⁷¹Br in the p3/2–f5/2–p1/2 shell model with a Gaussian force, spin 1/2

⁷¹Br is modelled as seven protons and eight neutrons outside an inert ⁵⁶Ni core, in the finite basis of the orbits 1p3/2, 0f5/2 and 1p1/2 at ε = 0, 0.8 and 1.1 MeV. They interact only through the force v exp(−r₁₂²/(0.8 b)²), for oscillator orbitals of length b, with v = −48, −32, −8 and 20 MeV in triplet-even, singlet-even, triplet-odd and singlet-odd states. Bound E, the lowest of the 3,279 levels with spin I = 1/2.

After allowing for any numerical error, bounds are rounded outwards (lower ones down, upper ones up). Gaps come from the printed numbers, and each set of other percentages is rounded to sum to 100%, counting any unlisted rest.

Diagonal elements of the interaction V, in MeV:
p3/2–p3/2, J = 0…3: −1.30, −0.96, −0.47, −1.66
p3/2–f5/2, J = 1…4: −2.04, −0.92, −0.59, −0.82 (T = 0) and −0.20, −0.24, −0.12, −0.58 (T = 1)
p3/2–p1/2, J = 1, 2: −1.90, −1.66 (T = 0) and −0.15, −0.79 (T = 1)
f5/2–f5/2, J = 0…5: −1.33, −0.84, −0.48, −0.67, −0.23, −1.60
f5/2–p1/2, J = 2, 3: −0.42, −1.31 (T = 0) and −0.53, −0.14 (T = 1)
p1/2–p1/2, J = 0, 1: −0.73, −1.25
Between J = 0 pairs in p3/2, f5/2, p1/2, V ≈ [−1.30, −0.46, −0.82; −0.46, −1.33, −0.36; −0.82, −0.36, −0.73].

Average over all determinants of protons (p3/2)⁴ (f5/2)³, neutrons (p3/2)⁴ (f5/2)⁴. Pair counts times means of the unrounded V, isospin 0 then 1, are 10·(−1.4502) + 18·(−0.6062) for p3/2–p3/2, 14·(−0.9236) + 42·(−0.3283) for p3/2–f5/2 and 7·(−1.1795) + 14·(−0.3892) for f5/2–f5/2. With Σε = 5.6, this centroid, taken without regard to spin, is −60.24.

H is the sum over 105 pairs of V + (ε₁ + ε₂)/14, whose lowest eigenvalues, with their (J, T), are at least −2.916 (1, 0), −2.581 (1, 0), −2.178 (0, 1) and −1.871 (3, 0). So E ≥ 105·(−2.916) ≥ −306.18. By Sasaki's bound one pair state holds at most (15 − 1)/2 = 7 pairs, so filling the multiplets gives E ≥ 21·(−2.916) + 21·(−2.581) + 21·(−2.178) + 42·(−1.871) ≥ −239.76.

Minimizing ⟨H⟩ over two-body density matrices that obey necessary conditions gives a lower bound. Coupled to good angular momentum, the matrix has 63 entries, with ⟨I²⟩ = 3/4 and ⟨T²⟩ ≥ 3/4. D, Q and G require ⟨O†O⟩ ≥ 0 for O = aa, a†a† and a†a, and T1 and T2 require ⟨O†O + OO†⟩ ≥ 0 for a†a†a† and a†a†a, in blocks labelled by the rank and isospin of O. Where a row's optimum clearly violates a block not yet imposed, one is named.
conditions | blocks, largest size | E ≥ | gap | violated eigenvalue | time
D | 10, 5 | −200.81 | 1148% | G(1, 0): −13 | 40 ms
DQ | 20, 5 | −107.29 | 318% | G(1, 0): −3.5 | 40 ms
DG | 22, 8 | −76.87 | 48% | Q(2, 0): −0.20 | 80 ms
DQG | 32, 8 | −75.79 | 38% | T2(3/2, 1/2): −0.14 | 0.1 s
+T1 | 45, 22 | −75.44 | 35% | T2(3/2, 1/2): −0.089 | 0.2 s
+T2 | 60, 66 | −74.20 | 24% | – | 1 s
From above, diagonalization (44,133 states, 24 s) gives −71.50. So −74.20 ≤ E ≤ −71.50 MeV, with the lower bound from the +T2 row, whose own certificate isn't printed. Gaps to that upper bound are shares of 11.26 MeV, the trial state's gain below the centroid.

In the trial state, the DQG certificate's squares make up its gap of 4.29 MeV (G 82%, Q 15%, D 3%). Of its 12 G blocks, these matter most. Listed, from unrounded values, are the lowest eigenvalue at the DQ optimum, the MeV lost if the block is dropped, its squares' value in the trial state, and the main transitions in its leading square.
block | eigenvalue | loss | value | transitions
(1, 1) | −1.42 | 2.9 | 1.59 | 29% f5/2→f5/2, 24% p1/2→p3/2, 22% p3/2→p3/2
(3, 0) | −2.00 | 1.2 | 0.36 | 59% f5/2→f5/2, 24% f5/2→p3/2, 15% f5/2→p1/2
(1, 0) | −3.50 | 0.74 | 0.37 | 55% p1/2→p3/2, 15% f5/2→f5/2, 12% p1/2→p1/2
(2, 0) | −2.63 | 0.62 | 0.28 | 42% f5/2→p1/2, 42% f5/2→p3/2, 6% p1/2→f5/2
(2, 1) | −0.62 | 0.32 | 0.40 | 35% f5/2→p1/2, 34% p1/2→p3/2, 12% f5/2→p3/2
(3, 1) | −0.48 | 0.16 | 0.38 | 50% f5/2→p1/2, 29% f5/2→f5/2, 13% f5/2→p3/2
(4, 0) | −1.28 | 0.052 | 0.12 | 87% f5/2→p3/2, 13% p3/2→f5/2
(0, 1) | −1.23 | 0.023 | 0.02 | 94% p3/2→p3/2, 5% f5/2→f5/2

The orbits' occupations (uncertified), and the number of pairs in the fullest J = 0 isotriplet:
optimum | p3/2 | f5/2 | p1/2 | pairs
DQ | 5.71 | 7.29 | 2.00 | 24.69
DQG | 7.20 | 4.42 | 3.38 | 3.19
+T1 | 7.28 | 4.23 | 3.49 | 3.33
+T2 | 7.77 | 3.51 | 3.71 | 3.10
diagonalization | 7.64 | 4.30 | 3.07 | 2.80

With ⟨H⟩ ≤ −71.5 added, the last rung proves that the lowest state has, on average, 5.72 to 8.00 nucleons in p3/2, 2.99 to 6.60 in f5/2 and 1.68 to 4.00 in p1/2. So f5/2 holds at least 0.40 fewer than the 7 of simple filling.